Seven strictly correlated electrons in a dome-shaped dot with a power-law core

In the continuous plane, seven electrons have a density ρ that is the sum of a part ∝ (1 + r²/4)⁻⁵, holding 2, and a part ∝ √(1 − r²/36) for r < 6, holding 5. Pairs at distance d repel with w = 1/d. V is the least mean repulsion of any plan, a joint distribution of the 7 positions with density ρ.

Bounds on V are rounded outwards (lower ones down, upper ones up), and percentages come from the printed numbers unless stated otherwise.

A first bound uses only ∫r²ρ = 2·(4/3) + 5·14.4 = 224/3. As Σ_{i<j} d² = 7Σ|r_i|² − |Σr_i|², the mean d² of the 21 pairs is at most (1/3)·(224/3) ≈ 24.9, and since w is falling and convex in d², V is at least 21 times w at that d²: V ≥ 4.20.

Upper bounds. The mean number N(r) within r is 1, 2, … at r = 0.785, 1.40, 2.31, 3.23, 4.06, 4.87. Cut ρ into 1400 thin annuli of equal weight, deal them into 200 equally likely configurations, optimize each one's angles and rotate it at random. Placing electrons at N(r) = t, 1 + t, 2 + t, … for 0 < t < 1 gives V ≤ 5.6569, the zigzag t, 2 − t, 2 + t, 4 − t, 4 + t, … gives 5.5911, and annealing the deal gives 5.5824 (2 s).

Lower bounds. Suppose w ≥ g = u(r) + u(r′) + Σ_{l≤L} K_l(r, r′) cos lθ at all radii and mutual angles θ, where each kernel K_l is positive semidefinite. Summed over all pairs and self-pairs, its term is a sum of squared multipole moments, which average at least those of ρ (zero for l > 0). So V ≥ 6∫ρu + ½∬ρρK₀ − ½Σ∫ρK_l(r, r). A semidefinite program finds g in 18 radial splines, and interval arithmetic checks it everywhere, lowering it slightly where needed. Gaps to the best plan are relative to its repulsion:
L | unknowns | V ≥ | gap | time | g at r = r′ = 2.8
0 | 171 | 4.6062 | 17% | 4 s | 0.179
1 | 342 | 5.4177 | 3.0% | 6 s | 0.247 + 0.085 cos θ
2 | 513 | 5.5565 | 0.46% | 7 s | 0.284 + 0.138 cos θ + 0.032 cos 2θ
3 | 684 | 5.5742 | 0.15% | 11 s | 0.298 + 0.158 cos θ + 0.046 cos 2θ + 0.009 cos 3θ
4 | 855 | 5.5744 | 0.14% | 13 s | 0.298 + 0.157 cos θ + 0.046 cos 2θ + 0.009 cos 3θ
Terms of g under 0.0005 in size are left out.

So 5.5744 ≤ V ≤ 5.5824. What follows is uncertified. In the best plan, multipole fluctuations account for 14% of the unrounded gap (l = 0), 17% (l = 1), 4% (l = 2), 5% (l = 3) and 3% (l = 4). The rest is any other l, w − g on the plan's pairs, and discretization.

The bound's derivative approximates the Kantorovich potential v = δV/δρ; a trap −v would balance the repulsion. The last three columns are averages over the best plan, for an electron at r and for the count within r:
r | N(r) | ρ | v − v(5.6) | r² × outward force | distance to nearest neighbour | count's variance
0.31 | 0.20 | 0.63 | 1.86 | 0.03 | 1.6 | 0.16
0.57 | 0.60 | 0.50 | 1.75 | 0.15 | 1.5 | 0.24
0.92 | 1.25 | 0.31 | 1.57 | 0.47 | 1.5 | 0.18
1.3 | 1.86 | 0.17 | 1.35 | 0.94 | 1.7 | 0.33
1.9 | 2.58 | 0.088 | 1.05 | 1.70 | 2.0 | 0.25
2.5 | 3.20 | 0.066 | 0.789 | 2.41 | 2.3 | 0.16
3.1 | 3.85 | 0.058 | 0.577 | 3.17 | 2.8 | 0.24
3.6 | 4.43 | 0.054 | 0.426 | 3.65 | 3.2 | 0.27
4.1 | 5.05 | 0.049 | 0.297 | 4.08 | 3.5 | 0.10
4.7 | 5.80 | 0.041 | 0.163 | 4.52 | 4.0 | 0.35
5.2 | 6.38 | 0.033 | 0.0675 | 4.80 | 4.2 | 0.61
5.6 | 6.77 | 0.024 | 0 | 4.98 | 4.4 | 0.21

How closely the rounded series for g follow w at r = r′ = 2.8:
θ | w | L = 1 | L = 2 | L = 4
15° | 1.368 | 0.329 | 0.445 | 0.496
30° | 0.690 | 0.321 | 0.420 | 0.457
45° | 0.467 | 0.307 | 0.382 | 0.403
60° | 0.357 | 0.290 | 0.337 | 0.345
75° | 0.293 | 0.269 | 0.292 | 0.292
90° | 0.253 | 0.247 | 0.252 | 0.252
105° | 0.225 | 0.225 | 0.221 | 0.224
120° | 0.206 | 0.205 | 0.199 | 0.206
150° | 0.185 | 0.173 | 0.180 | 0.185
180° | 0.179 | 0.162 | 0.178 | 0.178

Each program's dual is a relaxed pair distribution. In any plan 7 + 2⟨Σ_{i<j} cos lθ⟩ is a mean square, but these distributions need to keep it nonnegative only for l ≤ L:
l | L = 1 | L = 2 | L = 4 | plan
1 | 0.4 | 0.1 | 0.1 | 0.1
2 | −29 | 2.1 | 1.6 | 1.4
3 | 21 | −14 | 3 | 2.9
4 | 32 | 24 | 6 | 7
5 | −10 | −2.1 | 20 | 8
6 | −5 | 11 | −1.9 | 4

Some of the plan's configurations, as radii and angles from the outermost, with their repulsion before rounding:
5.6 at 0°, 5.4 at 101°, 3.2 at 218°, 2.5 at 296°, 1.7 at 143°, 1.5 at 39°, 0.22 at 258°: repulsion 5.51
5.1 at 0°, 4.5 at 87°, 3.8 at 232°, 2.5 at 156°, 2.0 at 304°, 1.1 at 48°, 0.39 at 213°: repulsion 5.58
5.0 at 0°, 4.5 at 89°, 3.8 at 245°, 2.9 at 164°, 1.6 at 313°, 1.1 at 59°, 0.51 at 204°: repulsion 5.61
4.8 at 0°, 4.3 at 132°, 3.6 at 282°, 2.9 at 208°, 2.2 at 62°, 0.82 at 323°, 0.62 at 153°: repulsion 5.63
4.7 at 0°, 4.6 at 134°, 3.1 at 284°, 3.0 at 210°, 2.3 at 67°, 0.73 at 334°, 0.71 at 159°: repulsion 5.64